The ground-state spin of spins 1/2 on an 11-site fragment of the face-centred cubic lattice

All 11 sites have spin s = 1/2. H = Σ J Sᵢ·Sⱼ over 20 bonds:
J = 1 on the path 7–8–…–11, 1–2, 1–7, 1–8, 2–3, 2–7, 2–8, 3–8, 3–9, 4–5, 4–9, 4–10, 5–6, 5–10, 5–11, 6–10, 6–11
Without diagonalizing, which total spin from 1/2 to 11/2 has the least energy E(S)? M is the total Sᶻ.

Bounds are rounded outwards (lower ones down, upper ones up). Differences and the percentage come from the printed bounds.

Lieb–Mattis fails on the loop 1–2–7–1, with its 3 antiferromagnetic bonds. A best collinear state turns 2, 5, 6, 7, 9 down and frustrates 1–8, 2–7, 3–8, 4–10, 5–6, 10–11, for an energy −5 + 2×1.5 = −2 and |M| = 1/2. Others tie with it at |M| = 3/2.

S(A) sums the spins on the sites A, and a ⊗ b → c gives the sizes of two spins and of their sum. In a coupled state Sᵢ acts as gᵢS(A) (projection theorem), with g = 1 at first. Joining A to B adds the energy K times the product S(A)·S(B), where K = Σ J gᵢgⱼ over the bonds between them:
  Align S(1,3,7) to 3/2: g = 1/3, inner bonds 1×0.25 = 0.25.
  Align S(2,8) to 1: g = 1/2, inner bonds 1×0.25 = 0.25.
  Align S(4,10) to 1: g = 1/2, inner bonds 1×0.25 = 0.25.
  Align S(5,9) to 1: g = 1/2.
  S₆ with S₁₁, 1/2 ⊗ 1/2 → 0: product (0 − 0.75 − 0.75)/2 = −0.75, K = 1, energy −0.75.
  S(1,3,7) with S(2,8), 3/2 ⊗ 1 → 1/2: product (0.75 − 3.75 − 2)/2 = −2.5, K = 6×1×(1/3)×(1/2) = 1, energy −2.5.
  S(4,10) with S(5,9), 1 ⊗ 1 → 0: product (0 − 2 − 2)/2 = −2, K = 4×1×(1/2)×(1/2) = 1, energy −2.
So min E ≤ 3×0.25 − 0.75 − 2.5 − 2 = −4.5, with S = 1/2 carried by S(1,2,3,7,8). A matrix-product state certifies E(1/2) ≤ −4.5839. Any sector with a lower bound above that is out.

Split H − (5/3)M into solvable pieces, whose minima add up to a lower bound. M′ is a piece's own M:
  (1/3) S₃·S₉ − (1/3)M′ is least at 1/2 ⊗ 1/2 → 0: (1/3)×(−3/4) − (1/3)×0 = −1/4; likewise S₄·S₉
  (1/6) S₈·S₉ − (1/6)M′ is least at 1/2 ⊗ 1/2 → 0: (1/6)×(−3/4) − (1/6)×0 = −1/8; likewise S₉·S₁₀
  (1/3) S₂·S(1,3) − (1/2)M′ is least at 1/2 ⊗ 1 → 1/2: (1/3)×(−1) − (1/2)×(1/2) = −7/12; likewise S₂·S(3,7), S₅·S(4,6) and S₅·S(4,11)
  (1/6) S₉·S(8,10) is least at 1/2 ⊗ 1 → 1/2: (1/6)×(−1) = −1/6
  (1/6) S(1,7,8)² − (1/2)M′ is least at spin 1/2: (1/6)×(3/4) − (1/2)×(1/2) = −1/8; likewise S(6,10,11)²
  (1/6) S(2,3,8)² is least at spin 1/2: (1/6)×(3/4) = 1/8; likewise S(4,5,10)²
  (1/3) S(3,8,9)² − (1/3)M′ is least at spin 1/2: (1/3)×(3/4) − (1/3)×(1/2) = 1/12; likewise S(4,9,10)²
  (1/3) S(1,2,7,8)² − (2/3)M′ is least at spin 0: (1/3)×0 − (2/3)×0 = 0; likewise S(5,6,10,11)²
Bonds in several pieces get their full J: 2/3 + 1/3 = 1 on 1–2, 1–7, 1–8, 2–8, 3–8, 3–9; 3×1/3 = 1 on 2–3; 2/3 + 2×1/6 = 1 on 8–9 (and bonds equivalent by symmetry). The pieces' fields total 2/3 + 2×1/2 = 5/3 on 1, 2, 5, 6, 7, 11; 2×1/2 + 2×1/3 = 5/3 on 3, 4; 2/3 + 1/2 + 1/3 + 1/6 = 5/3 on 8, 10; 4×1/3 + 2×1/6 = 5/3 on 9. Subtract the squares' s(s+1) terms, 5. The sum is −2×1/4 − 2×1/8 − 4×7/12 − 1/6 − 2×1/8 + 2×1/8 + 2×1/12 − 5 = −97/12, so at M = S, E(S) ≥ −97/12 + (5/3)S. That reaches −4.5839 at S ≈ 2.10, and excludes S ≥ 5/2.

A moment bound minimizes ⟨H⟩ requiring only ⟨O†O⟩ ≥ 0 for spin polynomials O of a given degree (at degree 3, scalars and vectors on connected sites), and that S² acts as S(S+1) in the moments used. Optimality adds two facts about a sector's lowest state: ⟨[H, Sᵢ·Sⱼ×Sₖ]⟩ = 0, and ⟨[O, [H, O]]⟩ ≥ 0 for O = Σ c Sᵢ·Sⱼ. Certified bounds on E(S) (costs are for S = 1/2):
S | multiplets | degree 1 (21 moments, <0.1 s) ≥ | degree 2 (277, 0.1 s) ≥ | + optimality (277, 0.3 s) ≥ | + degree 3 (832, 0.8 s) ≥ | trial ≤
1/2 | 132 | −6.7501 | −4.6653 | −4.6422 | −4.5854 | −4.5839
3/2 | 165 | −6.7146 | −4.2160 | −4.2022 | −4.1684 | −4.1663
The spins not listed are already excluded.

Degree 1 removes none; degree 2 removes S = 3/2. E(1/2) is enclosed to 0.0015 (0.033% of 4.5839). So the ground state has S = 1/2. The lowest level of another spin lies between −4.1684 + 4.5839 = 0.4155 and −4.1663 + 4.5854 = 0.4191 higher.

Uncertified, symmetrized ⟨Sᵢ·Sⱼ⟩ at S = 1/2 in the last relaxation (trial state in brackets), for one bond of each symmetry class: −0.21 (−0.20) on 1–2, −0.24 (−0.25) on 1–7, −0.23 (−0.22) on 1–8, −0.45 (−0.46) on 2–3, −0.12 (−0.13) on 2–8, −0.04 (−0.03) on 3–8, −0.31 (−0.30) on 3–9, −0.26 (−0.27) on 8–9.